Anticommuting sets for the Majorana–Hubbard model on a graph of eight sites and nine bonds

The γᵢ are Hermitian, with γᵢγⱼ + γⱼγᵢ = 2δᵢⱼ, and act on 16 states, of both fermion parities. A string is a Hermitian product such as iγ₁γ₂, and squares to 1. Enclose the lowest eigenvalue E₀ of
  (a) H = 3iγ₁γ₂ − iγ₂γ₃ − iγ₂γ₄ − 2iγ₃γ₅ − iγ₄γ₅ − iγ₄γ₆ − 2iγ₅γ₇ − iγ₆γ₇ + 3iγ₆γ₈ + γ₂γ₃γ₄γ₅ + γ₄γ₅γ₆γ₇
  (b) H = −iγ₁γ₂ − iγ₂γ₃ − iγ₂γ₄ − iγ₃γ₅ − iγ₄γ₅ − iγ₄γ₆ − iγ₅γ₇ − iγ₆γ₇ − iγ₆γ₈ + 2γ₂γ₃γ₄γ₅ + 2γ₄γ₅γ₆γ₇

Bounds are rounded outwards (lower ones down, upper ones up). Percentages come from the rounded numbers as printed.

(a) Giving each term its own lowest eigenvalue, E₀ ≥ −17. These terms anticommute:
  iγ₁γ₂ with iγ₂γ₃, iγ₂γ₄, γ₂γ₃γ₄γ₅
  iγ₂γ₃ with iγ₂γ₄, iγ₃γ₅
  iγ₂γ₄ with iγ₄γ₅, iγ₄γ₆, γ₄γ₅γ₆γ₇
  iγ₃γ₅ with iγ₄γ₅, iγ₅γ₇, γ₄γ₅γ₆γ₇
  iγ₄γ₅ with iγ₄γ₆, iγ₅γ₇
  iγ₄γ₆ with iγ₆γ₇, iγ₆γ₈, γ₂γ₃γ₄γ₅
  iγ₅γ₇ with iγ₆γ₇, γ₂γ₃γ₄γ₅
  iγ₆γ₇ with iγ₆γ₈
  iγ₆γ₈ with γ₄γ₅γ₆γ₇
A sum Σ aP of mutually anticommuting strings squares to Σ a², so it is at least −√(Σ a²). Splitting the terms into such groups,
  3iγ₁γ₂ − iγ₂γ₃ − iγ₂γ₄ ≥ −√(9 + 1 + 1) = −√11
  −2iγ₃γ₅ − iγ₄γ₅ − 2iγ₅γ₇ ≥ −√(4 + 1 + 4) = −3
  −iγ₄γ₆ − iγ₆γ₇ + 3iγ₆γ₈ ≥ −√(1 + 1 + 9) = −√11
  γ₂γ₃γ₄γ₅ + γ₄γ₅γ₆γ₇ ≥ −2 (term by term)
and E₀ ≥ −5 − 2√11 ≥ −11.6333.

Putting a = ⟨P⟩ gives Σ⟨P⟩² ≤ 1 on any such set. These inequalities can be added with weights, even where the sets overlap. The weighted sets
  3 × {iγ₁γ₂, iγ₂γ₃, iγ₂γ₄}
  2 × {iγ₁γ₂, γ₂γ₃γ₄γ₅}
  4 × {iγ₃γ₅, iγ₄γ₅, iγ₅γ₇}
  3 × {iγ₄γ₆, iγ₆γ₇, iγ₆γ₈}
  2 × {iγ₆γ₈, γ₄γ₅γ₆γ₇}
add up to 5⟨iγ₁γ₂⟩² + 3⟨iγ₂γ₃⟩² + 3⟨iγ₂γ₄⟩² + 4⟨iγ₃γ₅⟩² + 4⟨iγ₄γ₅⟩² + 3⟨iγ₄γ₆⟩² + 4⟨iγ₅γ₇⟩² + 3⟨iγ₆γ₇⟩² + 5⟨iγ₆γ₈⟩² + 2⟨γ₂γ₃γ₄γ₅⟩² + 2⟨γ₄γ₅γ₆γ₇⟩² ≤ 14. By Cauchy–Schwarz, with each squared coupling divided by its coefficient in that sum,
  ⟨H⟩² ≤ 14·(9/5 + 1/3 + 1/3 + 4/4 + 1/4 + 1/3 + 4/4 + 1/3 + 9/5 + 1/2 + 1/2) = 3437/30,
so E₀ ≥ −10.7036.

For an upper bound, start from the uniform mixture with iγ₁γ₂ = iγ₆γ₈ = −1, iγ₅γ₇ = 1. With c = cos θ and s = sin θ, U = exp(iθG/2) has U†PU = cP + i·sPG if P anticommutes with G. Apply U in turn for
  G = iγ₃γ₇, c₁ = 21/29, s₁ = 20/29
  G = iγ₄γ₇, c₂ = 12/13, s₂ = 5/13
  G = iγ₇γ₈, c₃ = 24/25, s₃ = 7/25
  G = iγ₁γ₃, c₄ = 24/25, s₄ = 7/25
Only products of the fixed strings have nonzero means in the starting state, so ⟨iγ₁γ₂⟩ = −c₄ = −24/25, ⟨iγ₂γ₃⟩ = s₄ = 7/25, ⟨iγ₂γ₄⟩ = ⟨iγ₄γ₆⟩ = 0, ⟨iγ₃γ₅⟩ = s₁c₄ = 96/145, ⟨iγ₄γ₅⟩ = c₁s₂ = 105/377, ⟨iγ₅γ₇⟩ = c₁c₂c₃ = 6048/9425, ⟨iγ₆γ₇⟩ = s₃ = 7/25, ⟨iγ₆γ₈⟩ = −c₃ = −24/25, ⟨γ₂γ₃γ₄γ₅⟩ = −c₁s₂s₄ = −147/1885, ⟨γ₄γ₅γ₆γ₇⟩ = −c₁s₂s₃ = −147/1885. This gives ⟨H⟩ = 3·(−24/25) − 7/25 − 2·(96/145) − 105/377 − 2·(6048/9425) − 7/25 + 3·(−24/25) − 147/1885 − 147/1885 ≤ −9.3620.

Hence −10.7036 ≤ E₀ ≤ −9.3620, a gap of 14% of the trial energy's depth below the spectrum's mean (at 0). Numerically (uncertified) E₀ ≈ −9.5626, so the lower bound has 85% of the slack.

(b) Term by term, E₀ ≥ −13. Grouping the terms,
  −iγ₁γ₂ − iγ₂γ₃ − iγ₂γ₄ ≥ −√(1 + 1 + 1) = −√3
  −iγ₃γ₅ − iγ₄γ₅ − iγ₅γ₇ ≥ −√(1 + 1 + 1) = −√3
  2γ₂γ₃γ₄γ₅ − iγ₄γ₆ ≥ −√(4 + 1) = −√5
  2γ₄γ₅γ₆γ₇ − iγ₆γ₈ ≥ −√(4 + 1) = −√5
  −iγ₆γ₇ ≥ −1
and E₀ ≥ −1 − 2√3 − 2√5 ≥ −8.9363.

The weighted sets
  2 × {iγ₁γ₂, iγ₂γ₃, iγ₂γ₄}
  1 × {iγ₁γ₂, γ₂γ₃γ₄γ₅}
  1 × {iγ₄γ₆, γ₂γ₃γ₄γ₅}
  2 × {iγ₃γ₅, iγ₄γ₅, iγ₅γ₇}
  1 × {iγ₅γ₇, γ₂γ₃γ₄γ₅}
  1 × {iγ₂γ₄, γ₄γ₅γ₆γ₇}
  1 × {iγ₃γ₅, γ₄γ₅γ₆γ₇}
  2 × {iγ₄γ₆, iγ₆γ₇, iγ₆γ₈}
  1 × {iγ₆γ₈, γ₄γ₅γ₆γ₇}
add up to 3⟨iγ₁γ₂⟩² + 2⟨iγ₂γ₃⟩² + 3⟨iγ₂γ₄⟩² + 3⟨iγ₃γ₅⟩² + 2⟨iγ₄γ₅⟩² + 3⟨iγ₄γ₆⟩² + 3⟨iγ₅γ₇⟩² + 2⟨iγ₆γ₇⟩² + 3⟨iγ₆γ₈⟩² + 3⟨γ₂γ₃γ₄γ₅⟩² + 3⟨γ₄γ₅γ₆γ₇⟩² ≤ 12. By Cauchy–Schwarz,
  ⟨H⟩² ≤ 12·(1/3 + 1/2 + 1/3 + 1/3 + 1/2 + 1/3 + 1/3 + 1/2 + 1/3 + 4/3 + 4/3) = 74,
so E₀ ≥ −√74 ≥ −8.6024.

For an upper bound, start from the uniform mixture with iγ₂γ₃ = iγ₄γ₅ = iγ₆γ₇ = 1. Apply U in turn for
  G = iγ₁γ₃, c₁ = 24/25, s₁ = 7/25
  G = γ₄γ₅γ₇γ₈, c₂ = 24/25, s₂ = −7/25
Then ⟨iγ₁γ₂⟩ = s₁ = 7/25, ⟨iγ₂γ₃⟩ = c₁ = 24/25, ⟨iγ₂γ₄⟩ = ⟨iγ₃γ₅⟩ = ⟨iγ₄γ₆⟩ = ⟨iγ₅γ₇⟩ = 0, ⟨iγ₄γ₅⟩ = 1, ⟨iγ₆γ₇⟩ = c₂ = 24/25, ⟨iγ₆γ₈⟩ = −s₂ = 7/25, ⟨γ₂γ₃γ₄γ₅⟩ = −c₁ = −24/25, ⟨γ₄γ₅γ₆γ₇⟩ = −c₂ = −24/25. This gives ⟨H⟩ = −7/25 − 24/25 − 1 − 24/25 − 7/25 + 2·(−24/25) + 2·(−24/25) = −7.32.

Hence −8.6024 ≤ E₀ ≤ −7.32, a gap of 18% of the trial energy's depth below the spectrum's mean (at 0). Numerically E₀ ≈ −7.3489, so the lower bound has 98% of the slack.